Raising a lower bound a few operators at a time: 6 electrons in 4 orbitals of [O=CH···H···N=CH₂]⁻ with H1 1.50 Å from C2 and 1.14 Å from N, with one electron removed

The reacting complex [O=CH···H···N=CH₂]⁻, with H1 1.50 Å from C2 and 1.14 Å from N, in a straight line. Bond lengths in Å: N–C6 1.25. We keep 6 electrons in 4 delocalized RHF/cc-pVDZ orbitals, named by their main parts, and freeze the other 26. Filled in the mean field: 1 = σ(H1–N) + sp(N), 2 = σ(H1–N) − sp(N), 3 = π(N–C6). Empty: 4 = π*(N–C6).

Let a_p and b_p remove an up and a down electron from orbital p, and E_pq = a_p†a_q + b_p†b_q. Then H = Σ h_pq E_pq + ½ Σ (pq|rs) (E_pq E_rs − δ_qr E_ps) is defined by these rounded integrals, with h_pq = h_qp and (pq|rs) = (qp|rs) = (rs|pq). Any others are set to zero. That can drop small repulsion integrals, apart from their mean field, which we add to h. With that and the rounding, this H is only a model of the active space. Energies are in millihartree.
h11 = −3213, h22 = −2840, h33 = −2428, h44 = −2279, h12 = 10, h34 = −548
(11|11) = 752, (11|22) = 583, (11|33) = 433, (11|44) = 494, (22|22) = 639, (22|33) = 449, (22|44) = 492, (33|33) = 484, (33|44) = 501, (44|44) = 551
(12|12) = 85, (13|13) = 32, (14|14) = 54, (23|23) = 19, (24|24) = 23, (34|34) = 149
(11|12) = 21, (11|34) = 162, (22|12) = −38, (22|34) = 131, (33|34) = 21, (44|12) = −10, (44|34) = 41
(12|34) = −13, (13|14) = 40, (13|23) = −7, (13|24) = −11, (14|23) = −10, (14|24) = −16, (23|24) = 19

Here we take one electron away, and keep the same orbitals and geometry.

E₀ is the lowest energy of this finite-basis H for N↑ = 3 up and N↓ = 2 down electrons. Write u_p = a_p†a_p and d_p = b_p†b_p for the occupations. ⟨H⟩ is linear in the moments, the expectation values of normal-ordered products, which make up the reduced density matrices (RDMs). As H is real, we can take the state to be real, so that a product and its adjoint have the same moment. Minimizing ⟨H⟩ over all values of the moments that meet a chosen set of necessary conditions is a semidefinite program, and gives a lower bound (the variational 2-RDM method, or bootstrap).

The N-representability conditions that we impose are:
- Sum rules: ⟨(N↑ − 3)X⟩ = ⟨(N↓ − 2)X⟩ = 0, where X is 1, a_p†a_q or b_p†b_q.
- Products of occupations have the moments of some probability distribution over determinants. Any other moment has the box bounds ±0.5.
- The square O†O has ⟨O†O⟩ ≥ 0 for every real combination O of the operators in a chosen basis, so that their moment matrix ⟨A†B⟩ is positive semidefinite. It has a block for each way of changing N↑ and N↓: a†a (with b†b and 1), a†b, b†a, aa, ba, bb, a†a†, a†b†, b†b†, a, b, a† and b†. Complete blocks give the P (pair), Q (hole pair) and G (particle–hole) conditions.

This H is small enough to diagonalize, so we do that first. To make a trial state, we take the main kets of the exact lowest state, and optimize and round their amplitudes. This trial state, which we don't normalize, gives an upper bound. In its kets, pq creates the singlet pair a_p†b_q† + a_q†b_p†, pp creates a_p†b_p†, and a lone p creates a_p†.
ψ = 50|11 33 2⟩ + 12|11 34 2⟩ − 8|11 44 2⟩ + 4|11 24 3⟩ + |13 22 4⟩ − |33 44 2⟩
Its energy is U ≈ −9332.976, and its correlation energy, counted from the determinant of its most occupied natural orbitals, is 29. The orbitals hold 2.00, 1.00, 1.87 and 0.13 electrons. By the gap we mean U minus the lower bound, and by a gain or loss a rise or fall of the lower bound. We also solve with complete blocks beforehand, and use that bound and E₀ to judge our progress and decide when to stop.

We start with the operators that act on a single orbital:
Complete blocks: a, b, a†, b†
Block a†a: 1, u1, u2, u3, u4, d1, d2, d3, d4
Block a†b: a1†b1, a2†b2, a3†b3, a4†b4
Block b†a: b1†a1, b2†a2, b3†a3, b4†a4
Block ba: b1a1, b2a2, b3a3, b4a4
Block a†b†: a1†b1†, a2†b2†, a3†b3†, a4†b4†
The bound is then −10427.

At each step we look for single operators or small groups that would rule out the current minimizer, and shortlist them, mainly by cheap estimates that use ψ. We try each candidate by solving again, and keep the one that raises the bound most per operator. Those that we show or work through are picked afterwards: the winner, and a sample that favours large gains and violations. Choices are made before rounding, and ties or very near ties are broken arbitrarily. Gains, losses and computed bounds follow from the rounded gaps, so a very small gain or loss shows as zero. Moments, matrix entries, weights and other diagnostics are each rounded from unrounded values, so they can disagree in the last digits, or show as zero when small. Numbers are computed in floating point unless they are called proved. Proved bounds are rounded outwards, and the windows between them come from the printed numbers, as do percentages. By the minimizer we mean the optimal moments, taken near their analytic centre if they aren't unique.

The dual solution is a certificate: it writes ⟨H⟩ as the bound plus nonnegative terms, such as weighted squares. A term's slack is its value in ψ, so the slacks add up to the gap and show where the bound, or ψ, falls short. In a tight certificate, an operator's square can therefore have a large weight only if the operator nearly annihilates ψ. A certificate's split into squares isn't unique, so squares that we quote in different places can come from different splits.

Step 1. The gap is 1094. We try 31 candidates, and show 9.
Terms with most slack, taking at most one from each block: 180(0.5 − ⟨u4b3†b4⟩) has 96; 180(0.5 − ⟨d4a3†a4⟩) has 94.
(a) The minimizer has ⟨a2†b2†b3a4⟩ = −0.5 (0.00 in ψ; coefficient 38 in ⟨H⟩, counting every term with this moment), ⟨u2d2⟩ = 0.00 and ⟨u4d3⟩ = 0.00. For O = b2a2 + b3a4,
⟨O†O⟩ = ⟨u2d2⟩ + ⟨u4d3⟩ + 2⟨a2†b2†b3a4⟩ = 0.00 + 0.00 − 1.00 = −1.00, against 0.05 in ψ.
Adding b3a4 would constrain ⟨u4b3†b4⟩, ⟨d3a3†a4⟩, ⟨a1†b1†b3a4⟩ and ⟨a2†b2†b3a4⟩, whose box-bound terms have slack 96 + 63 + 40 + 19 = 218. It gains 222.
(b) The minimizer has ⟨a2†b2†b4a3⟩ = −0.5 (0.00 in ψ; coefficient 38 in ⟨H⟩) and ⟨u3d4⟩ = 0.00. For O = b2a2 + b4a3,
⟨O†O⟩ = ⟨u2d2⟩ + ⟨u3d4⟩ + 2⟨a2†b2†b4a3⟩ = 0.00 + 0.00 − 1.00 = −1.00, against 0.02 in ψ.
Adding b4a3 would constrain ⟨d4a3†a4⟩, ⟨u3b3†b4⟩, ⟨a1†b1†b4a3⟩ and ⟨a2†b2†b4a3⟩, whose box-bound terms have slack 94 + 78 + 40 + 19 = 231. It gains 226.
(c) The minimizer has ⟨d2b3†b4⟩ = 0.5 (0.00 in ψ; coefficient 224 in ⟨H⟩), ⟨d2⟩ = 0.00, ⟨d4⟩ = 0.09 and ⟨d3d4⟩ = 0. For O = d2 − 0.9 b3†b4,
⟨O†O⟩ = ⟨d2⟩ + 0.81[⟨d4⟩ − ⟨d3d4⟩] − 1.8⟨d2b3†b4⟩ = 0.00 + 0.07 − 0.90 = −0.83, against 0.044 in ψ.
Adding b3†b4 would constrain ⟨u4b3†b4⟩, ⟨u3b3†b4⟩, ⟨u1b3†b4⟩ and ⟨d2b3†b4⟩, whose box-bound terms have slack 96 + 78 + 38 + 10 = 222. It gains 191.
Gains from other candidates: a1†a2 → 69; a1†a2, a2†a1 and b1†b2 → 139; a3†a4 → 185; a4†a3 → 145; b1†b2 → 69; b3†a4 → 162.
We keep b4a3, which takes a pair from π(N–C6) and π*(N–C6). Since b4a3 takes an electron from the nearly empty π*(N–C6), it nearly annihilates ψ, and its square averages to only 0.023 there. The new certificate has b4a3 in the square of b4a3 − 0.4 b3a3 − 0.34 b4a4 + 0.13 b1a1 + …, with weight 300, and its cross terms with b4a3 supply all of the coefficient 80 of ⟨a1†b1†b4a3⟩ in ⟨H⟩.

In tables, O combines the new operators, and perhaps some already in the basis, so that its square has a negative average at the minimizer.

Step 2. The gap is 868. We try 29 candidates, and show 7.
The off-diagonal moments that lower the minimizer's energy most, relative to ψ, are ⟨d1a3†a4⟩ = −0.5 (0.19 in ψ; coefficient 324 in ⟨H⟩), ⟨u1b3†b4⟩ = −0.5 (0.11 in ψ; coefficient 324 in ⟨H⟩), ⟨b3†b4⟩ = 0.26 (0.11 in ψ; coefficient −1096 in ⟨H⟩) and ⟨d1b3†b4⟩ = −0.24 (0.11 in ψ; coefficient 244 in ⟨H⟩).
The minimizer has ⟨a1†b1†b4a3⟩ = −0.14 (0.00 in ψ; coefficient 80 in ⟨H⟩), ⟨u1⟩ = 1.00, ⟨u3⟩ = 0.94, ⟨d1⟩ = 0.99, ⟨d4⟩ = 0.14, ⟨u1d1⟩ = 0.99 and ⟨u3d4⟩ = 0.12. For O = a1†b1† + 0.9 a3†b4†,
⟨O†O⟩ = [1 − ⟨u1⟩ − ⟨d1⟩ + ⟨u1d1⟩] + 0.81[1 − ⟨u3⟩ − ⟨d4⟩ + ⟨u3d4⟩] + 1.8⟨a1†b1†b4a3⟩ = 0.00 + 0.03 − 0.25 = −0.22, against 0.050 in ψ.
Adding a3†b4† gains 13.
Other candidates:
add | O | ⟨O†O⟩ | in ψ | gain
a1†a2 | a1†a2 − d2 | −1.0 | <0.01 | 70
b1†b2 | b1†b2 + 0.7 u1 − 0.7 u2 | −1.4 | <0.01 | 70
b2†b1 | u1 − u2 + 0.7 b2†b1 | −0.91 | 0.49 | 61
a4†b3 | a1†b1 + a2†b2 − 0.8 a4†b3 | −1.1 | 0.46 | 130
b3†a4 | b1†a1 − b3†a4 | −1.0 | 0.03 | 164
b3a4 | b2a2 + b3a4 | −1.0 | 0.05 | 279
We keep b3a4, which takes a pair from π(N–C6) and π*(N–C6). To see why b3a4 and b3a3 go together, note that b3a4|11 34 2⟩ = b3a3|11 33 2⟩. These kets have amplitudes 12 and 50 in ψ, so they cancel in b3a4 − 0.24 b3a3. Its square averages to 0.00074 in ψ, against 0.052 for b3a4 alone. The new certificate has b3a4 in the square of b3a4 + 0.77 b4a3 − 0.42 b3a3 + 0.13 b1a1 + …, with weight 310, and its cross terms with b3a4 supply all of the coefficient 80 of ⟨a1†b1†b3a4⟩ in ⟨H⟩.

Step 3. The gap is 589. We try 29 candidates, and show 12.
Terms with most slack: 80(0.5 + ⟨a1†b4†b1a3⟩) has 40; 80(0.5 + ⟨a1†b3†b1a4⟩) has 40.
(a) The minimizer has ⟨d2a1†a2⟩ = 0.5 (0.00 in ψ; coefficient −76 in ⟨H⟩), ⟨d2⟩ = 0.00, ⟨u1d2⟩ = 0.00 and ⟨u2d2⟩ = 0.00. For O = a1†b2 + a2†b2,
⟨O†O⟩ = [⟨d2⟩ − ⟨u1d2⟩] + [⟨d2⟩ − ⟨u2d2⟩] − 2⟨d2a1†a2⟩ = 0.00 + 0.00 − 1.00 = −1.00, against less than 0.01 in ψ.
Adding a1†b2 would constrain ⟨d2a1†a2⟩, ⟨u1b1†b2⟩, ⟨a1†b4†b2a4⟩ and ⟨a1†b3†b2a3⟩, whose box-bound terms have slack 28 + 27 + 16 + 7 = 78. It gains 89.
(b) The minimizer has ⟨u1b1†b2⟩ = −0.5 (0.00 in ψ; coefficient 42 in ⟨H⟩), ⟨u2b1†b2⟩ = 0.5 (0.00 in ψ; coefficient −76 in ⟨H⟩), ⟨u1⟩ = 1.00, ⟨u2⟩ = 1, ⟨u1u2⟩ = 1.00 and ⟨d1d2⟩ = 0.00. For O = b1†b2 + 0.7 u1 − 0.7 u2,
⟨O†O⟩ = [⟨d2⟩ − ⟨d1d2⟩] + 0.49⟨u1⟩ + 0.49⟨u2⟩ + 1.4⟨u1b1†b2⟩ − 1.4⟨u2b1†b2⟩ − 0.98⟨u1u2⟩ = 0.00 + 0.49 + 0.49 − 0.70 − 0.70 − 0.98 = −1.40, against less than 0.01 in ψ.
Adding b1†b2 would constrain ⟨u2b1†b2⟩, ⟨u1b1†b2⟩, ⟨u3b1†b2⟩ and ⟨u4b1†b2⟩, whose box-bound terms have slack 32 + 27 + 5 + 4 = 68. It gains 69.
(c) The minimizer has ⟨a2†b4†b1a3⟩ = 0.5 (0.00 in ψ; coefficient −20 in ⟨H⟩), ⟨a1†b4†b2a3⟩ = 0.5 (0.00 in ψ; coefficient −22 in ⟨H⟩), ⟨d1⟩ = 1.00, ⟨d4⟩ = 0.06, ⟨u2d1⟩ = 1.00, ⟨u3d4⟩ = 0.04 and ⟨a1†b1†b2a2⟩ = 0. For O = a3†b4 + 0.7 a1†b2 + 0.7 a2†b1,
⟨O†O⟩ = [⟨d4⟩ − ⟨u3d4⟩] + 0.49[⟨d2⟩ − ⟨u1d2⟩] + 0.49[⟨d1⟩ − ⟨u2d1⟩] − 1.4⟨a1†b4†b2a3⟩ − 1.4⟨a2†b4†b1a3⟩ − 0.98⟨a1†b1†b2a2⟩ = 0.02 + 0.00 + 0.00 − 0.70 − 0.70 + 0.00 = −1.38, against 0.02 in ψ.
Adding a1†b2, a2†b1 and a3†b4 would constrain ⟨a1†b4†b1a3⟩, ⟨u2b1†b2⟩, ⟨d1a1†a2⟩, ⟨d2a1†a2⟩ and 8 more, whose box-bound terms have slack 40 + 32 + 31 + 28 + 112 = 243. They gain 249, and separately they gain 89, 89 and 64.
Gains from other candidates: a1†a2, a2†a1 and b1†b2 → 139; a1†b2, a2†b1 and a4†b3 → 237; a2†b1 → 89; b1†a2 → 81; b3†a4 → 58; b4†a3 → 36; b2a1 → 79; a1†b2† → 86; a2†b1† → 85.
We keep a1†b2, which moves an electron from σ(H1–N) − sp(N) to σ(H1–N) + sp(N) and flips its spin. Since a1†b2 puts an electron into the nearly full σ(H1–N) + sp(N), it nearly annihilates ψ, and its square averages to only 0.0004 there. The new certificate has a1†b2 in the square of a1†b2 + 0.26 a2†b2 − 0.21 a1†b1 + 0.11 a4†b4 + …, with weight 147, and its cross terms with a1†b2 supply all of the coefficient −76 of ⟨d2a1†a2⟩ in ⟨H⟩.

Step 4. The gap is 500. We try 26 candidates, and show 11.
Slack in each block or other part of the certificate, leaving out any that rounds to zero: box bounds 486, a†b 1, ba 9, a†b† 2, b 1, b† 1.
(a) The minimizer has ⟨a1†b3†b1a4⟩ = −0.5 (0.00 in ψ; coefficient 80 in ⟨H⟩) and ⟨a1†b3†b2a4⟩ = 0.5 (0.02 in ψ; coefficient −20 in ⟨H⟩). For A = a1†b1, B = a1†b2 and C = a4†b3,
⟨A†A⟩ = ⟨d1⟩ − ⟨u1d1⟩ = 0.00
⟨A†B⟩ = ⟨b1†b2⟩ − ⟨u1b1†b2⟩ = 0.00, ⟨B†B⟩ = ⟨d2⟩ − ⟨u1d2⟩ = 0.00
⟨A†C⟩ = −⟨a1†b3†b1a4⟩ = 0.5, ⟨B†C⟩ = −⟨a1†b3†b2a4⟩ = −0.5, ⟨C†C⟩ = ⟨d3⟩ − ⟨u4d3⟩ = 0.88
So O = A − B − 0.8C has ⟨O†O⟩ = −1.0, against 0.55 in ψ.
Adding a4†b3 would constrain ⟨a1†b3†b1a4⟩, ⟨a2†b3†b2a4⟩ and ⟨a1†b3†b2a4⟩, whose box-bound terms have slack 40 + 16 + 10 = 66. It gains 64.
(b) The minimizer has ⟨a3†a4⟩ = 0.106 (0.19 in ψ; coefficient −1096 in ⟨H⟩), ⟨u3⟩ = 0.93, ⟨u4⟩ = 0.08, ⟨d3⟩ = 0.942, ⟨u3d3⟩ = 0.89, ⟨u4d3⟩ = 0.06 and ⟨d3a3†a4⟩ = 0.223. For O = a3†b3† − 0.9 a4†b3†,
⟨O†O⟩ = [1 − ⟨u3⟩ − ⟨d3⟩ + ⟨u3d3⟩] + 0.81[1 − ⟨u4⟩ − ⟨d3⟩ + ⟨u4d3⟩] − 1.8[⟨d3a3†a4⟩ − ⟨a3†a4⟩] = 0.018 + 0.031 − 0.211 = −0.162, against less than 0.001 in ψ.
Adding a4†b3† gains 5.
(c) The minimizer has ⟨u2b1†b2⟩ = 0.5 (0.00 in ψ; coefficient −76 in ⟨H⟩), ⟨u2⟩ = 1.00, ⟨d1⟩ = 0.99, ⟨d2⟩ = 0.01, ⟨u2d1⟩ = 0.99, ⟨u2d2⟩ = 0.01 and ⟨b1†b2⟩ = −0.08. For O = a2†b1† − a2†b2†,
⟨O†O⟩ = [1 − ⟨u2⟩ − ⟨d1⟩ + ⟨u2d1⟩] + [1 − ⟨u2⟩ − ⟨d2⟩ + ⟨u2d2⟩] − 2[⟨u2b1†b2⟩ − ⟨b1†b2⟩] = 0.00 + 0.00 − 1.16 = −1.16, against 0 in ψ.
Adding a2†b1† would constrain ⟨u2b1†b2⟩, ⟨d1a1†a2⟩, ⟨a2†b1†b4a4⟩ and ⟨a2†b1†b3a3⟩, whose box-bound terms have slack 28 + 21 + 16 + 7 = 72. It gains 73.
Gains from other candidates: a1†a4 and b1†b3 → 40; a3†a4 → 41; a3†a4, a4†a3 and b3†b4 → 83; a2†b1 → 74; a3†b4 → 76; b1†a2 → 66; b2a1 → 42; b1a2 → 53.
We keep a3†b4, which moves an electron from π*(N–C6) to π(N–C6) and flips its spin.

Step 5. The gap is 424. We try 24 candidates, and show 10.
Terms with most slack: 80(0.5 + ⟨a1†b3†b1a4⟩) has 40; 56(0.5 − ⟨u2b1†b2⟩) has 28; 62(0.5 − ⟨u2b3†b4⟩) has 24.
(a) The minimizer has ⟨a2†b1†b4a3⟩ = 0.5 (0.00 in ψ; coefficient −20 in ⟨H⟩), ⟨u2b1†b2⟩ = 0.5 (0.00 in ψ; coefficient −76 in ⟨H⟩), ⟨u2d1⟩ = 0.99, ⟨u2d2⟩ = 0.00, ⟨u3d4⟩ = 0.01 and ⟨a2†b2†b4a3⟩ = 0.00. For O = b2a2 + b4a3 − 0.7 b1a2,
⟨O†O⟩ = ⟨u2d2⟩ + ⟨u3d4⟩ + 0.49⟨u2d1⟩ + 2⟨a2†b2†b4a3⟩ − 1.4⟨u2b1†b2⟩ − 1.4⟨a2†b1†b4a3⟩ = 0.00 + 0.01 + 0.49 + 0.00 − 0.70 − 0.70 = −0.90, against 0.50 in ψ.
Adding b1a2 would constrain ⟨u2b1†b2⟩, ⟨d1a1†a2⟩, ⟨a2†b1†b4a4⟩, ⟨a2†b1†b3a4⟩ and 2 more, whose box-bound terms have slack 28 + 21 + 16 + 11 + 17 = 93. It gains 54.
(b) The minimizer has ⟨a1†b3†b1a4⟩ = −0.5 (0.00 in ψ; coefficient 80 in ⟨H⟩), ⟨u1⟩ = 1.00, ⟨u4⟩ = 0.11, ⟨d1⟩ = 0.99, ⟨d3⟩ = 0.96, ⟨u1d3⟩ = 0.96 and ⟨u4d1⟩ = 0.11. For O = a1†b3† + a4†b1†,
⟨O†O⟩ = [1 − ⟨u1⟩ − ⟨d3⟩ + ⟨u1d3⟩] + [1 − ⟨u4⟩ − ⟨d1⟩ + ⟨u4d1⟩] + 2⟨a1†b3†b1a4⟩ = 0.00 + 0.01 − 1.00 = −0.99, against less than 0.01 in ψ.
Adding a1†b3† and a4†b1† would constrain ⟨a1†b3†b1a4⟩, whose box-bound term has slack 40. They gain 40, though neither helps alone.
(c) The minimizer has ⟨u2b1†b2⟩ = 0.5 (0.00 in ψ; coefficient −76 in ⟨H⟩). For A = a2†b1† and B = a2†b2†,
⟨A†A⟩ = 1 − ⟨u2⟩ − ⟨d1⟩ + ⟨u2d1⟩ = 0.00
⟨A†B⟩ = −⟨b1†b2⟩ + ⟨u2b1†b2⟩ = 0.58, ⟨B†B⟩ = 1 − ⟨u2⟩ − ⟨d2⟩ + ⟨u2d2⟩ = 0
So O = A − B has ⟨O†O⟩ = −1.2, against 0 in ψ.
Adding a2†b1† would constrain ⟨u2b1†b2⟩, ⟨d1a1†a2⟩, ⟨a2†b1†b4a4⟩ and ⟨a2†b1†b3a3⟩, whose box-bound terms have slack 28 + 21 + 16 + 7 = 72. It gains 73.
Gains from other candidates: a3†a4 → 41; a3†a4, a4†a3 and b3†b4 → 78; b3†b4 → 37; b4†b3 → 33; a2†b1 → 84; b3†a4 → 59; a3†b4† → 3.
We keep a2†b1, which moves an electron from σ(H1–N) + sp(N) to σ(H1–N) − sp(N) and flips its spin. The new certificate has a2†b1 in the square of a2†b2 + 0.96 a2†b1 − 0.82 a1†b1 + 0.49 a1†b2 + …, with weight 39, and its cross terms with a2†b1 supply all of the coefficient −76 of ⟨u2b1†b2⟩ in ⟨H⟩.

Step 6. The gap is 340. We try 23 candidates, and show 9.
Off the diagonal, the energy is lowered most by ⟨d1a3†a4⟩ = −0.5 (0.19 in ψ; coefficient 324 in ⟨H⟩), ⟨u1b3†b4⟩ = −0.49 (0.11 in ψ; coefficient 324 in ⟨H⟩), ⟨d1b3†b4⟩ = −0.50 (0.11 in ψ; coefficient 244 in ⟨H⟩) and ⟨u1a3†a4⟩ = −0.24 (0.19 in ψ; coefficient 244 in ⟨H⟩).
add | O | ⟨O†O⟩ | in ψ | gain
a3†a4 | a3†a4 − 0.8 u2 + 0.8 d1 | −1.5 | 0.08 | 41
a4†a3 | u2 − d1 − 0.8 a4†a3 | −1.0 | 0.59 | 40
b1†b2 | b1†b2 − d4 | −1.0 | 0.05 | 11
b3†b4 | d2 − b3†b4 | −1.0 | 0.05 | 37
a4†b3 | a1†b2 − a2†b2 + 0.8 a4†b3 | −1.0 | 0.44 | 72
b1†a4, b3†a2, b4†a2 | b1†a4 + b3†a2 + 0.6 b4†a2 | −1.8 | 0.26 | 38
b3†a4 | b1†a1 − b3†a4 | −1.0 | 0.03 | 60
b2a1 | b2a1 − b4a3 | −1.0 | 0.03 | 43
a3†b4† | a1†b1† + 0.7 a3†b4† | −0.10 | 0.032 | 4
We keep a4†b3, which moves an electron from π(N–C6) to π*(N–C6) and flips its spin. The new certificate has a4†b3 in the square of a1†b1 − 0.56 a3†b3 + 0.47 a2†b2 − 0.36 a4†b3 + …, with weight 112, and its cross terms with a4†b3 supply all of the coefficient 80 of ⟨a1†b3†b1a4⟩ in ⟨H⟩.

Step 7. The gap is 267.8. We try 25 candidates, and show 11.
Terms with most slack: 62(0.5 − ⟨u2b3†b4⟩) has 24; 42(0.5 − ⟨d2a3†a4⟩) has 21.
(a) The minimizer has ⟨a1†b1†b3a4⟩ = −0.13 (0.00 in ψ; coefficient 80 in ⟨H⟩), ⟨u1⟩ = 0.99, ⟨u4⟩ = 0.14, ⟨d1⟩ = 0.99, ⟨d3⟩ = 0.91, ⟨u1d1⟩ = 0.98 and ⟨u4d3⟩ = 0.06. For O = a1†b1† + a4†b3†,
⟨O†O⟩ = [1 − ⟨u1⟩ − ⟨d1⟩ + ⟨u1d1⟩] + [1 − ⟨u4⟩ − ⟨d3⟩ + ⟨u4d3⟩] + 2⟨a1†b1†b3a4⟩ = 0.00 + 0.01 − 0.26 = −0.25, against 0.029 in ψ.
Adding a4†b3† gains 6.3.
(b) The minimizer has ⟨a1†b2†b4a4⟩ = 0.5 (0.00 in ψ; coefficient −32 in ⟨H⟩), ⟨d2a3†a4⟩ = 0.5 (0.00 in ψ; coefficient 262 in ⟨H⟩), ⟨a1†b2†b4a3⟩ = 0.5 (0.00 in ψ; coefficient −22 in ⟨H⟩), ⟨d2⟩ = 0.05, ⟨d4⟩ = 0.04, ⟨u1d4⟩ = 0.04, ⟨u3d2⟩ = 0.05 and ⟨u4d2⟩ = 0.05. For O = a1†b4 + a3†b2 + a4†b2,
⟨O†O⟩ = [⟨d4⟩ − ⟨u1d4⟩] + [⟨d2⟩ − ⟨u3d2⟩] + [⟨d2⟩ − ⟨u4d2⟩] − 2⟨a1†b2†b4a3⟩ − 2⟨a1†b2†b4a4⟩ − 2⟨d2a3†a4⟩ = 0.00 + 0.00 + 0.00 − 1.00 − 1.00 − 1.00 = −3.00, against 0 in ψ.
Adding a1†b4, a3†b2 and a4†b2 would constrain ⟨d2a3†a4⟩, ⟨a1†b2†b4a4⟩ and ⟨a1†b2†b4a3⟩, whose box-bound terms have slack 21 + 16 + 11 = 48. They gain 54.2, though none of them helps alone.
(c) The minimizer has ⟨a2†b1†b4a3⟩ = 0.5 (0.00 in ψ; coefficient −20 in ⟨H⟩), ⟨a2†b1†b4a4⟩ = 0.5 (0.00 in ψ; coefficient −32 in ⟨H⟩), ⟨u2d1⟩ = 0.95, ⟨u3d4⟩ = 0.02, ⟨u4d4⟩ = 0.03 and ⟨d4a3†a4⟩ = −0.02. For O = b4a3 + b4a4 − 0.7 b1a2,
⟨O†O⟩ = ⟨u3d4⟩ + ⟨u4d4⟩ + 0.49⟨u2d1⟩ + 2⟨d4a3†a4⟩ − 1.4⟨a2†b1†b4a3⟩ − 1.4⟨a2†b1†b4a4⟩ = 0.02 + 0.03 + 0.47 − 0.04 − 0.70 − 0.70 = −0.92, against 0.49 in ψ.
Adding b1a2 would constrain ⟨a2†b1†b4a4⟩, ⟨a2†b1†b3a4⟩, ⟨a2†b1†b4a3⟩ and ⟨a2†b1†b3a3⟩, whose box-bound terms have slack 16 + 11 + 10 + 7 = 44. It gains 35.3.
Gains from other candidates: a1†a2, a3†a4 and b1†b2 → 79.4; a2†a1 → 10.5; a3†a4 → 40.4; a3†a4, b1†b2 and b3†b4 → 102.5; a4†a3 → 36.8; b3†b4 → 33.7; b2a1 → 40.9; a2†b1† → 23.5.
We keep b2a1, which takes a pair from σ(H1–N) + sp(N) and σ(H1–N) − sp(N).

Step 8. The gap is 226.9. We try 23 candidates, and show 12.
(a) The minimizer has ⟨a2†b1†b3a4⟩ = 0.5 (0.00 in ψ; coefficient −22 in ⟨H⟩), ⟨a2†b1†b4a4⟩ = 0.5 (0.00 in ψ; coefficient −32 in ⟨H⟩), ⟨u2b3†b4⟩ = 0.5 (0.11 in ψ; coefficient 262 in ⟨H⟩), ⟨u2⟩ = 0.94, ⟨u4⟩ = 0.15, ⟨u2d3⟩ = 0.90, ⟨u2d4⟩ = 0.04 and ⟨u4d1⟩ = 0.14. For O = b1†a4 + b3†a2 + 0.6 b4†a2,
⟨O†O⟩ = [⟨u4⟩ − ⟨u4d1⟩] + [⟨u2⟩ − ⟨u2d3⟩] + 0.36[⟨u2⟩ − ⟨u2d4⟩] − 2⟨a2†b1†b3a4⟩ − 1.2⟨a2†b1†b4a4⟩ − 1.2⟨u2b3†b4⟩ = 0.01 + 0.04 + 0.32 − 1.00 − 0.60 − 0.60 = −1.83, against 0.26 in ψ.
Adding b1†a4, b3†a2 and b4†a2 would constrain ⟨u2b3†b4⟩, ⟨a2†b1†b4a4⟩ and ⟨a2†b1†b3a4⟩, whose box-bound terms have slack 24 + 16 + 11 = 51. They gain 34.7, though none of them helps alone.
(b) The minimizer has ⟨a1†b3†b1a4⟩ = −0.090 (0.00 in ψ; coefficient 80 in ⟨H⟩), ⟨u1⟩ = 0.99, ⟨u1d1⟩ = 0.98 and ⟨u4d3⟩ = 0.06. For O = b1†a1 − 0.7 b3†a4,
⟨O†O⟩ = [⟨u1⟩ − ⟨u1d1⟩] + 0.49[⟨u4⟩ − ⟨u4d3⟩] + 1.4⟨a1†b3†b1a4⟩ = 0.010 + 0.044 − 0.126 = −0.072, against 0.015 in ψ.
Adding b3†a4 gains 7.3.
(c) The minimizer has ⟨d1a3†a4⟩ = −0.5 (0.19 in ψ; coefficient 324 in ⟨H⟩), ⟨u2a3†a4⟩ = 0.5 (0.19 in ψ; coefficient 224 in ⟨H⟩), ⟨d1⟩ = 0.99, ⟨u2d1⟩ = 0.93 and ⟨u3u4⟩ = 0.07. For O = a3†a4 − 0.7 u2 + 0.7 d1,
⟨O†O⟩ = [⟨u4⟩ − ⟨u3u4⟩] + 0.49⟨u2⟩ + 0.49⟨d1⟩ − 1.4⟨u2a3†a4⟩ + 1.4⟨d1a3†a4⟩ − 0.98⟨u2d1⟩ = 0.08 + 0.46 + 0.49 − 0.70 − 0.70 − 0.91 = −1.28, against 0.08 in ψ.
Adding a3†a4 would constrain ⟨d2a3†a4⟩, ⟨d1a3†a4⟩ and ⟨u2a3†a4⟩, whose box-bound terms have slack 21 + 14 + 6 = 41. It gains 40.2.
Gains from other candidates: a1†a2 → 11.5; a1†a2, a3†a4 and b1†b2 → 79.7; a3†a4, b1†b2 and b3†b4 → 102.7; a4†a3 → 36.7; b1†b2 → 13.8; b3†b4 → 33.3; b1†a2 → 1.8; b1a2 → 36.7; a2†b1† → 24.6.
We keep a3†a4, which moves an electron from π*(N–C6) to π(N–C6). The new certificate has a3†a4 in the square of d2 − 0.72 a3†a4 + 0.48 d3 − 0.37 + …, with weight 43.

Step 9. The gap is 186.7. We try 22 candidates, and show 9.
Terms with most slack: 62(0.5 − ⟨u2b3†b4⟩) has 24; 32(0.5 − ⟨a2†b1†b4a4⟩) has 16.
(a) The minimizer has ⟨a2†b1†b4a3⟩ = 0.5 (0.00 in ψ; coefficient −20 in ⟨H⟩), ⟨a2†b1†b4a4⟩ = 0.5 (0.00 in ψ; coefficient −32 in ⟨H⟩), ⟨u2d1⟩ = 0.94, ⟨u3d4⟩ = 0.02, ⟨u4d4⟩ = 0.03 and ⟨d4a3†a4⟩ = −0.02. For O = b4a3 + b4a4 − 0.7 b1a2,
⟨O†O⟩ = ⟨u3d4⟩ + ⟨u4d4⟩ + 0.49⟨u2d1⟩ + 2⟨d4a3†a4⟩ − 1.4⟨a2†b1†b4a3⟩ − 1.4⟨a2†b1†b4a4⟩ = 0.02 + 0.03 + 0.46 − 0.04 − 0.70 − 0.70 = −0.93, against 0.49 in ψ.
Adding b1a2 would constrain ⟨a2†b1†b4a4⟩, ⟨a2†b1†b3a4⟩, ⟨a2†b1†b4a3⟩ and ⟨a2†b1†b3a3⟩, whose box-bound terms have slack 16 + 11 + 10 + 7 = 44. It gains 36.5.
(b) The minimizer has ⟨d1b3†b4⟩ = −0.44 (0.11 in ψ; coefficient 244 in ⟨H⟩), ⟨u2b3†b4⟩ = 0.5 (0.11 in ψ; coefficient 262 in ⟨H⟩), ⟨u2⟩ = 0.95, ⟨d1⟩ = 0.99, ⟨d3⟩ = 0.89 and ⟨d3d4⟩ = 0.00. For O = u2 − d1 − 0.8 b4†b3,
⟨O†O⟩ = ⟨u2⟩ + ⟨d1⟩ + 0.64[⟨d3⟩ − ⟨d3d4⟩] − 2⟨u2d1⟩ − 1.6⟨u2b3†b4⟩ + 1.6⟨d1b3†b4⟩ = 0.95 + 0.99 + 0.57 − 1.88 − 0.80 − 0.70 = −0.87, against 0.61 in ψ.
Adding b4†b3 would constrain ⟨u2b3†b4⟩ and ⟨d2b3†b4⟩, whose box-bound terms have slack 24 + 10 = 34. It gains 31.3.
Gains from other candidates: a1†a2 → 13.3; a1†a2, a2†a1 and b1†b2 → 42.6; b3†b4 → 33.7; a2†b3, a2†b4 and a3†b1 → 40.7; b1†a4, b3†a2 and b4†a2 → 32.7; a1†b2† → 3.5; a2†b1† → 24.2.
We keep b1a2, which takes a pair from σ(H1–N) + sp(N) and σ(H1–N) − sp(N).

Step 10. The gap is 150.2. We try 21 candidates, and show 10.
add | O | ⟨O†O⟩ | in ψ | gain
a1†a2 | a1†a2 − 0.9 a3†a4 | −0.82 | 0.061 | 13.1
b1†b2 | b1†b2 − 0.7 a3†a4 − 0.7 d4 | −1.4 | 0.04 | 25.0
b2†b1 | d4 + 0.9 a3†a4 − 0.7 b2†b1 | −0.80 | 0.53 | 18.2
b3†b4 | d2 − b3†b4 | −0.90 | 0.052 | 33.5
b4†b3 | u2 − d1 − 0.7 b4†b3 | −0.83 | 0.47 | 30.8
a1†b4, a2†b3, a2†b4 | a1†b4 + a2†b3 + a2†b4 | −2.7 | <0.01 | 45.1
b3†a4 | b1†a1 − 0.7 b3†a4 | −0.078 | 0.015 | 3.7
a1†b3†, a2†b3†, a2†b4† | a1†b3† + 0.9 a2†b3† − 0.9 a2†b4† | −2.4 | 0.01 | 42.8
a3†b4† | a1†b1† + a3†b4† + 0.3 a4†b4† | −0.15 | 0.002 | 1.0
a4†b3† | a1†b1† + 0.8 a4†b3† | −0.15 | 0.020 | 2.6
We keep b3†b4, which moves an electron from π*(N–C6) to π(N–C6). The new certificate has b3†b4 in the square of u3 + 0.88 u2 − 0.8 b3†b4 − 1.9 + …, with weight 44.

Step 11. The gap is 116.7. We try 20 candidates, and show 10.
Terms with most slack: 26(0.5 − ⟨a1†b4†b3a2⟩) has 13; 26(0.5 − ⟨a1†b3†b4a2⟩) has 13.
(a) The minimizer has ⟨a2†b1†b3a3⟩ = 0.5 (0.00 in ψ; coefficient −14 in ⟨H⟩), ⟨u2⟩ = 0.96, ⟨u3⟩ = 0.94, ⟨d1⟩ = 0.99, ⟨d3⟩ = 0.89, ⟨u2d1⟩ = 0.95 and ⟨u3d3⟩ = 0.85. For O = a2†b1† − a3†b3†,
⟨O†O⟩ = [1 − ⟨u2⟩ − ⟨d1⟩ + ⟨u2d1⟩] + [1 − ⟨u3⟩ − ⟨d3⟩ + ⟨u3d3⟩] − 2⟨a2†b1†b3a3⟩ = 0.00 + 0.02 − 1.00 = −0.98, against 0.02 in ψ.
Adding a2†b1† would constrain ⟨a2†b1†b3a3⟩, whose box-bound term has slack 6. It gains 10.2.
(b) The minimizer has ⟨a3†b2†b1a4⟩ = 0.5 (0.00 in ψ; coefficient −26 in ⟨H⟩), ⟨d4b1†b2⟩ = 0.5 (0.00 in ψ; coefficient 12 in ⟨H⟩), ⟨u4⟩ = 0.11, ⟨d2⟩ = 0.06, ⟨d4⟩ = 0.06, ⟨u3u4⟩ = 0.05, ⟨d1d2⟩ = 0.05 and ⟨d4a3†a4⟩ = −0.02. For O = b1†b2 − 0.7 a3†a4 − 0.7 d4,
⟨O†O⟩ = [⟨d2⟩ − ⟨d1d2⟩] + 0.49[⟨u4⟩ − ⟨u3u4⟩] + 0.49⟨d4⟩ − 1.4⟨a3†b2†b1a4⟩ − 1.4⟨d4b1†b2⟩ + 0.98⟨d4a3†a4⟩ = 0.01 + 0.03 + 0.03 − 0.70 − 0.70 − 0.02 = −1.35, against 0.04 in ψ.
Adding b1†b2 would constrain ⟨a3†b2†b1a4⟩, ⟨u3b1†b2⟩, ⟨b1†b4†b3b2⟩ and ⟨d4b1†b2⟩, whose box-bound terms have slack 13 + 10 + 2 + 1 = 26. It gains 27.2.
Gains from other candidates: a1†a2 → 26.0; a1†a2, a2†a1 and b1†b2 → 69.5; a2†a1 → 26.4; a1†b4 and a2†b3 → 13.0; b1†a3 and b2†a4 → 12.4; b2a3 and b1a4 → 10.8; a3†b2† and a4†b1† → 12.6; a4†b3† → 3.0.
We keep b1†b2, which moves an electron from σ(H1–N) − sp(N) to σ(H1–N) + sp(N).

Step 12. The gap is 89.5. We try 20 candidates.
Off the diagonal, the energy is lowered most by ⟨b3†b4⟩ = 0.16 (0.11 in ψ; coefficient −1096 in ⟨H⟩), ⟨a1†b4†b3a2⟩ = 0.5 (0.00 in ψ; coefficient −26 in ⟨H⟩), ⟨a1†b3†b4a2⟩ = 0.5 (0.00 in ψ; coefficient −26 in ⟨H⟩) and ⟨a3†b1†b2a4⟩ = 0.5 (0.02 in ψ; coefficient −26 in ⟨H⟩).
As a check, we then solve for each operator not yet in block a†a, with these gains: a1†a2 → 26.4; a1†a3 → 0.0; a1†a4 → 0.0; a2†a1 → 26.3; a2†a3 → 0.0; a2†a4 → 0.0; a3†a1 → 0.0; a3†a2 → 0.0; a4†a1 → 0.0; a4†a2 → 0.0; a4†a3 → 12.0; b1†b3 → 0.0; b1†b4 → 0.0; b2†b1 → 13.1; b2†b3 → 0.0; b2†b4 → 0.0; b3†b1 → 0.0; b3†b2 → 0.0; b4†b1 → 0.0; b4†b2 → 0.0; b4†b3 → 3.6.
And for each not yet in block b†a: b1†a2 → 0.1; b1†a3 → 0.0; b1†a4 → 0.0; b2†a1 → 0.0; b2†a3 → 0.0; b2†a4 → 0.0; b3†a1 → 0.0; b3†a2 → 0.0; b3†a4 → 5.0; b4†a1 → 0.0; b4†a2 → 0.0; b4†a3 → 0.5.
And for each not yet in block a†b†: a1†b2† → 2.6; a1†b3† → 0.0; a1†b4† → 0.0; a2†b1† → 8.6; a2†b3† → 0.0; a2†b4† → 0.0; a3†b1† → 0.0; a3†b2† → 0.0; a3†b4† → 0.7; a4†b1† → 0.0; a4†b2† → 0.0; a4†b3† → 3.4.
The best of these is also the best of our candidates. We keep a1†a2, which moves an electron from σ(H1–N) − sp(N) to σ(H1–N) + sp(N). The new certificate has a1†a2 in the square of b1†b2 + 0.91 a1†a2 − 0.18 b3†b4 − 0.9 + …, with weight 79, and its cross terms with a1†a2 supply all of the coefficient −26 of ⟨a1†b4†b3a2⟩ in ⟨H⟩.

Step 13. The gap is 63.1. We try 18 candidates, and show 10.
Slack by part: box bounds 40, a†a 1, a†b 7, ba 13, a†b† 2.
Terms with most slack: 26(0.5 − ⟨a1†b3†b4a2⟩) has 13; 26(0.5 − ⟨a3†b1†b2a4⟩) has 13.
(a) The minimizer has ⟨a1†b3†b4a2⟩ = 0.5 (0.00 in ψ; coefficient −26 in ⟨H⟩), ⟨u1⟩ = 0.98, ⟨d4⟩ = 0.06, ⟨u1u2⟩ = 0.97 and ⟨d3d4⟩ = 0.00. For O = a2†a1 − b3†b4,
⟨O†O⟩ = [⟨u1⟩ − ⟨u1u2⟩] + [⟨d4⟩ − ⟨d3d4⟩] − 2⟨a1†b3†b4a2⟩ = 0.01 + 0.06 − 1.00 = −0.93, against 0.052 in ψ.
Adding a2†a1 would constrain ⟨a1†b3†b4a2⟩ and ⟨a1†a3†a4a2⟩, whose box-bound terms have slack 13 + 3 = 16. It gains 15.9.
(b) The minimizer has ⟨a2†b1†b3a3⟩ = 0.5 (0.00 in ψ; coefficient −14 in ⟨H⟩), ⟨u2⟩ = 0.99, ⟨u3⟩ = 0.94, ⟨u2d3⟩ = 0.91 and ⟨u3d1⟩ = 0.93. For O = b1†a3 + 0.9 b3†a2,
⟨O†O⟩ = [⟨u3⟩ − ⟨u3d1⟩] + 0.81[⟨u2⟩ − ⟨u2d3⟩] − 1.8⟨a2†b1†b3a3⟩ = 0.01 + 0.06 − 0.90 = −0.83, against 0.038 in ψ.
Adding b1†a3 and b3†a2 would constrain ⟨a2†b1†b3a3⟩, whose box-bound term has slack 7. They gain 7.1, though neither helps alone.
Gains from other candidates: a4†a3 → 15.0; b2†b1 → 12.9; b4†b3 → 14.4; a1†b4 and a2†b3 → 12.9; a1†b4, a2†b3 and a3†b1 → 20.3; b3†a4 → 4.4; a1†b2† → 2.0; a2†b1† → 8.6.
We keep a2†a1, which moves an electron from σ(H1–N) + sp(N) to σ(H1–N) − sp(N). The new certificate has a2†a1 in the square of b1†b2 − 0.74 a2†a1 − 0.74 d2 + 0.35 b3†b4 + …, with weight 51, and its cross terms with a2†a1 supply all of the coefficient −26 of ⟨a1†b3†b4a2⟩ in ⟨H⟩.

Step 14. The gap is 47.2. We try 17 candidates, and show 9.
Slack by part: box bounds 24.4, determinants 0.1, a†a 1.6, a†b 6.6, b†a 0.1, ba 12.8, a†b† 1.6.
add | O | ⟨O†O⟩ | in ψ | gain
a3†a2, b1†b3 | b1†b3 − 0.9 a3†a2 | −0.83 | 0.061 | 7.1
b2†b1 | a3†a4 + b3†b4 − 0.8 b2†b1 | −0.77 | 0.80 | 13.0
a2†b3, a3†b1 | a2†b3 + 0.9 a3†b1 | −0.85 | 0.060 | 7.2
a3†b2, a4†b1 | a3†b2 + 0.4 a4†b1 | −0.25 | 0.13 | 10.9
b1†a3, b3†a2 | b1†a3 + 0.9 b3†a2 | −0.83 | 0.038 | 7.1
b3†a4 | b1†a1 − 0.9 b3†a4 | −0.15 | 0.024 | 4.1
a2†b1† | a2†b1† − a3†b3† | −1.0 | 0.02 | 8.5
a3†b4† | a1†b1† + 0.7 a3†b4† | −0.064 | 0.032 | 0.5
a4†b3† | a1†b1† + 0.8 a4†b3† | −0.14 | 0.020 | 3.3
We keep b2†b1, which moves an electron from σ(H1–N) + sp(N) to σ(H1–N) − sp(N).

Steps 15 to 21, showing only what we keep:
step | gap | add | O | ⟨O†O⟩ | in ψ | gain
15 | 34.2 | a2†b1† | a2†b1† − a3†b3† | −1.0 | 0.02 | 8.3
16 | 25.91 | a4†b3† | a1†b1† + 0.9 a4†b3† | −0.19 | 0.024 | 6.05
17 | 19.86 | a3†b4† | a1†b1† + 0.8 a3†b4† | −0.16 | 0.040 | 7.26
18 | 12.60 | b4†b3 | b1†b2 − 0.9 a3†a4 − 0.3 b4†b3 + 0.2 u3 | −0.036 | 0.020 | 3.27
19 | 9.33 | b3†a4 | b1†a1 − 0.8 b3†a4 | −0.10 | 0.019 | 2.72
20 | 6.61 | a1†b2† | a1†b2† − 0.9 a3†b3† | −0.28 | 0.019 | 2.42
21 | 4.19 | a1†a2†, a3†a4† | a1†a2† − a3†a4† | −1.0 | 0 | 1.00

With 22 operators added, the bound is −9336.17 and the gap is 3.19. We stop here to keep the program small.

Gains from completing one block: a†a → 2.71; a†b → 0.83; b†a → 0.84; aa → 0.00; ba → 0.03; bb → 1.06; a†a† → 0.25; a†b† → 1.67; b†b† → 1.06.
Completing every block, which gives all of P, Q and G, would leave a gap of 0.313. Adding the T1 and T2 conditions as well, ⟨O†O + OO†⟩ ≥ 0 for every cubic O, would leave 0.313.

To see which of the first 18 choices still matter, we take each out of the final basis in turn:
operators | gain when added | loss if removed now
b4a3 | 226 | 0.35
b3a4 | 279 | 2.36
a1†b2 | 89 | 43.7
a3†b4 | 76 | 79.3
a2†b1 | 84 | 43.5
a4†b3 | 72 | 21.83
b2a1 | 40.9 | 0.29
a3†a4 | 40.2 | 67.6
b1a2 | 36.5 | 0.30
b3†b4 | 33.5 | 3.91
b1†b2 | 27.2 | 14.36
a1†a2 | 26.4 | 4.65
a2†a1 | 15.9 | 3.42
b2†b1 | 13.0 | 12.05
a2†b1† | 8.3 | 11.49
a4†b3† | 6.05 | 11.32
a3†b4† | 7.26 | 7.11
b4†b3 | 3.27 | 3.52

Call an orbital full if it holds over 1.5 electrons in ψ, empty if under 0.5, and otherwise half-full. This is what the bound loses when a whole class of operators is taken out of the basis, leaving aside the constant and any linear operators:
takes electrons from | puts them into | operators | loss
full | full | 8 | 200.8
half-full | full | 3 | 62.8
full | half-full | 3 | 58.9
half-full | half-full | 4 | 78.1
empty | full | 4 | 153.9
empty | empty | 4 | 108.5
full | empty | 2 | 25.05
full, full | – | 2 | 2.49
full, half-full | – | 2 | 0.44
half-full, half-full | – | 1 | 0.16
empty, full | – | 2 | 2.46
empty, empty | – | 1 | 2.35
– | full, half-full | 3 | 14.17
– | empty, full | 3 | 14.33
– | full, full | 2 | 62.7
– | half-full, half-full | 1 | 9.58
– | empty, empty | 1 | 7.37

The sum-of-squares certificate for the conditions that we chose, rounded to rational numbers and verified in exact arithmetic, proves E₀ ≥ −9336.17. These are some of its main squares:
weight | operator | slack
292 | b4a4 − 0.56 b4a3 − 0.53 b3a4 + 0.37 b3a3 + … | 0.25
255 | a3†a4 − 0.28 d3 − 0.28 u3 + 0.35 + … | 0.34
246 | a4†b4 − 0.3 a1†b1 − 0.25 a3†b4 − 0.13 a4†b3 + … | 0.03
205 | a1†a2 + 0.74 u2 − 0.68 d4 − 0.64 + … | 0.37
119 | a2†b2 − 0.63 a2†b1 − 0.59 a1†b2 − 0.39 a3†b4 + … | 0.53
35 | u3 − 0.83 b3†b4 + 0.59 u2 − 1.46 + … | 0.08
Note that b4a4|11 44 2⟩ = b3a3|11 33 2⟩. These kets have amplitudes −8 and 50 in ψ, so they cancel in b4a4 + 0.16 b3a3. Its square averages to 0.00037 in ψ, against 0.023 for b4a4 alone.

With the trial state, we have proved −9336.17 ≤ E₀ ≤ −9332.97, a window of 3.20, or 11% of ψ's correlation energy. Our earlier diagonalization gave E₀ ≈ −9333.29, so the lower bound is off by 2.88 and the upper by 0.32.